Effective mass along ∇x from the ground state's density, in a rectangular lattice with plane group p2mm

In the infinite continuum, H = −∇² + (∇²√ρ)/√ρ has ground state √ρ, where

ρ = 1 + 0.3 C₁ − 0.6 C₂ + 0.3 C₃
C₁ = cos x
C₂ = cos x cos y
C₃ = cos 2x

The coordinates are the phases of the reciprocal basis vectors, in which ∇² = ∂x² + 1.5∂y². For small k along ∇x the lowest band is φ|k|². Bound φ = m/m*, which is also a mean-field condensate's superfluid fraction at this density.

Bounds are rounded outwards (lower ones down, upper ones up). Percentages come from the printed numbers.

For periodic u, the state √ρ exp(iκ(x + u)) has energy κ²J, where J = ⟨ρ|∇(x + u)|²⟩ is a mean over the cell. The best u is exact to order κ², so φ = min J. Subdivision and a term-by-term estimate prove 0.36 ≤ ρ ≤ 2.2, so φ ≥ 0.36. By Cauchy–Schwarz, any conserved current also gives a lower bound. A uniform one gives φ ≥ 1/⟨1/ρ⟩ ≥ 0.83, and straight streamlines (Leggett) the mean of each line's harmonic mean, φ ≥ 0.85. At fixed x, ρ averages to 1 + 0.3 cos x + 0.3 cos 2x, so the best u(x) gives the harmonic mean of that, φ ≤ 0.93.

Any u has a residual r = ∇·ρ∇(x + u), and correcting it would lower J by exactly ⟨r (−∇·ρ∇)⁻¹ r⟩. Replacing ρ there by its extremes puts the minimum between J − R/0.36 and J − R/2.2, where R = ⟨r (−∇²)⁻¹ r⟩. These eight waves are needed, with −∇²f = tf:

wave | t | mean square
f₁ = sin x | 1 | 1/2
f₂ = sin x cos y | 2.5 | 1/4
f₃ = sin 2x | 4 | 1/2
f₄ = sin 2x cos y | 5.5 | 1/4
f₅ = sin 3x | 9 | 1/2
f₆ = sin 2x cos 2y | 10 | 1/4
f₇ = sin 3x cos y | 10.5 | 1/4
f₈ = sin 4x | 16 | 1/2

∇x·∇C₁ = −f₁, ∇x·∇C₂ = −f₂ and ∇x·∇C₃ = −2 f₃. So u = 0 has r = −0.3 f₁ + 0.6 f₂ − 0.6 f₃ and R = 0.3²×(1/2)/1 + 0.6²×(1/4)/2.5 + 0.6²×(1/2)/4 ≈ 0.1260, giving 0.65 ≤ φ ≤ 0.95, which gains nothing from below. Next vary u in f₁, f₂ and f₃.

−∇·(C₁∇f₁) = f₃
−∇·(C₂∇f₁) = f₄
−∇·(C₃∇f₁) = (1/2) f₁ + (3/2) f₅
−∇·(C₁∇f₂) = (7/4) f₄
−∇·(C₂∇f₂) = (1/2) f₃ + (5/4) f₆
−∇·(C₃∇f₂) = −(1/4) f₂ + (9/4) f₇
−∇·(C₁∇f₃) = f₁ + 3 f₅
−∇·(C₂∇f₃) = f₂ + 3 f₇
−∇·(C₃∇f₃) = 4 f₈

With coefficients c₁, c₂ and c₃, J = 1 + 0.3 c₁ − 0.3 c₂ + 0.6 c₃ + 0.575 c₁² + 0.3 c₁c₃ + 0.60625 c₂² − 0.3 c₂c₃ + 2 c₃². Near its minimum, u = −0.23 f₁ + 0.22 f₂ − 0.12 f₃ has J ≈ 0.8978 and
r = 0.0005 f₁ − 0.0055 f₂ + 0.015 f₃ − 0.2535 f₄ + 0.2115 f₅ + 0.165 f₆ − 0.3645 f₇ + 0.144 f₈.
Then R ≈ 0.00993 (its largest parts being 32% from f₇, 29% from f₄ and 25% from f₅), so 0.870 ≤ φ ≤ 0.894. The best u has the symmetry of ∇x·∇ρ, and all such waves up to a cutoff give:

symmetrized waves in u | J ≤ | φ ≥ | φ ≤ | width/(1 − φ) | time
3 with t ≤ 4 | 0.898 | 0.870 | 0.894 | 22% | 1 ms
7 with t ≤ 10 | 0.8922 | 0.8840 | 0.8908 | 6.1% | 0.6 ms
17 with t ≤ 25 | 0.88899 | 0.88874 | 0.88895 | 0.19% | 0.8 ms
38 with t ≤ 58 | 0.8888894 | 0.8888874 | 0.8888891 | 0.0015% | 10 ms

So 1.1249997 ≤ m*/m ≤ 1.1250019. Second order in ρ − 1 gives 1 − 0.1260, which is provably too low, by about 13% of 1 − φ. Along ∇y, φ lies in [0.941, 0.942], so that direction is lighter.

Changing the modulation gives:

ρ | second order | certified φ
1 + 0.15 C₁ − 0.3 C₂ + 0.15 C₃ | 0.969 | [0.971, 0.972]
1 − 0.15 C₁ + 0.3 C₂ − 0.15 C₃ | 0.969 | [0.962, 0.963]
1 − 0.6 C₂ + 0.3 C₃ | 0.919 | [0.922, 0.923]
1 + 0.3 C₁ + 0.3 C₃ | 0.910 | [0.922, 0.923]
1 + 0.3 C₁ − 0.6 C₂ | 0.919 | [0.906, 0.907]